The order of the low levels of Li₂H⁵⁺ (line with spacings R and 3R/2, R = 1 bohr)

Two electrons move in the continuum around fixed nuclei: Li(1), Li(2) and H lie on a line in that order, with spacings R and 3R/2, where R = 1. In atomic units Ĥ = h₁ + h₂ + 1/r₁₂, with h = −∇²/2 − 3/r_Li(1) − 3/r_Li(2) − 1/r_H. Energies omit the nuclear repulsion, 9/1 + 3/1.5 + 3/2.5 = 12.2. The point group is C∞v, of whose rotations about the z axis only multiples of 45° are used to sort the states. Levels are numbered 1¹Σ⁺, 2¹Σ⁺, … in each sector. How much of their order can be proved?

Bounds are rounded outwards (lower ones down, upper ones up). Gaps come from the printed numbers.

The states of h below −1.16 are counted by the eigenvalues above 1 of its Birman–Schwinger kernel. Expanding that in 1950 Sturmians, with a bound on the rest, shows that eigenvalue number 31 is at most 0.979, so there are only 30: 10×σ + 6×π + 3×δ + φ. Gaussian orbitals |i⟩ approximate those, and 3×σ + 2×π more allow for correlation. Bounds on their residuals prove h ≥ Σ eᵢ|i⟩⟨i| − 1.16(1 − P), where P projects on all 37. These are the main ones used below, with their radius about the centre of charge, their mean inverse distance from each kind of centre (which shows where they sit) and their e:

orbital | √⟨r²⟩ | ⟨1/r_Li(1)⟩ | ⟨1/r_Li(2)⟩ | ⟨1/r_H⟩ | e
1σ | 0.683 | 1.94 | 2.22 | 0.54 | −8.731
2σ | 0.850 | 2.26 | 2.00 | 0.54 | −6.863
1π | 1.20 | 0.96 | 1.02 | 0.49 | −3.961
3σ | 1.60 | 0.60 | 0.96 | 1.14 | −3.634
4σ | 1.7 | 0.89 | 0.71 | 0.62 | −3.050
5σ | 1.9 | 0.87 | 0.80 | 0.39 | −2.682

Without repulsion a configuration has its bare energy, the sum of its e. A state with an electron outside P is only known to lie above −8.731 − 1.16 = −9.891, a ceiling on every bound from these orbitals. Bazley's projection restores part of the repulsion: by Cauchy–Schwarz, 1/r₁₂ is at least the operator that is (Q r₁₂ Q)⁻¹ on a set Q of configurations and 0 elsewhere, so that replacement lowers every level. Here Q holds all 1369 products, and the true Ĥ in the same space gives upper bounds (27 s). Each gap is relative to the level's distance below the one-electron ion at −8.726.

level | leading configuration (uncertified) | its bare energy | lower | upper | gap
1¹Σ⁺ | (1σ)² 97% | −8.731 − 8.731 = −17.462 | −16.058 | −15.969 | 1.2%
1³Σ⁺ | 1σ 2σ over 99% | −8.731 − 6.863 = −15.594 | −14.660 | −14.632 | 0.47%
2¹Σ⁺ | 1σ 2σ 97% | −8.731 − 6.863 = −15.594 | −13.913 | −13.725 | 3.8%
3¹Σ⁺ | (2σ)² 94% | −6.863 − 6.863 = −13.726 | −12.428 | −12.287 | 4.0%
1³Π | 1σ 1π 98% | −8.731 − 3.961 = −12.692 | −11.856 | −11.831 | 0.81%
1¹Π | 1σ 1π 96% | −8.731 − 3.961 = −12.692 | −11.740 | −11.682 | 2.0%
2³Σ⁺ | 1σ 3σ 98% | −8.731 − 3.634 = −12.365 | −11.729 | −11.713 | 0.54%
4¹Σ⁺ | 1σ 3σ 95% | −8.731 − 3.634 = −12.365 | −11.657 | −11.615 | 1.5%
3³Σ⁺ | 1σ 4σ 96% | −8.731 − 3.050 = −11.781 | −11.145 | −11.121 | 1.0%
5¹Σ⁺ | 1σ 4σ 92% | −8.731 − 3.050 = −11.781 | −11.099 | −11.048 | 2.2%
4³Σ⁺ | 1σ 5σ 93% | −8.731 − 2.682 = −11.413 | −10.774 | −10.744 | 1.5%

The same calculation puts every other level at −10.730 or above, so exactly 5·1 + 1·2 + 4·3 + 1·6 = 25 states lie lower, counting each level's spin and spatial degeneracy. The proved order is 1¹Σ⁺ < 1³Σ⁺ < 2¹Σ⁺ < 3¹Σ⁺ < 1³Π < {1¹Π, 2³Σ⁺} < 4¹Σ⁺ < 3³Σ⁺ < 5¹Σ⁺ < 4³Σ⁺, with overlapping enclosures in braces.

Separate Temple–Lehmann bounds with correlated Gaussians narrow 1¹Σ⁺ to [−15.9747529, −15.9747153], 1³Σ⁺ to [−14.6335374, −14.6335101] and 1³Π to [−11.834746, −11.834181].

Where one configuration makes up at least half of both a triplet and a singlet of the same symmetry, the best of these enclosures test Hund's rule. The means are those of the pure configuration in each spin:

configuration | levels | ⟨r₁₂⟩ | ⟨1/r₁₂⟩ | singlet − triplet | lower level
1σ 2σ | 1³Σ⁺, 2¹Σ⁺ | 1.17, 0.686 | 0.966, 1.99 | [0.7205101, 0.9085374] | triplet
1σ 1π | 1³Π, 1¹Π | 1.32, 1.18 | 0.888, 1.09 | [0.094181, 0.152746] | triplet
1σ 3σ | 2³Σ⁺, 4¹Σ⁺ | 1.74, 1.71 | 0.677, 0.803 | [0.056, 0.114] | triplet
1σ 4σ | 3³Σ⁺, 5¹Σ⁺ | 1.70, 1.69 | 0.687, 0.765 | [0.022, 0.097] | triplet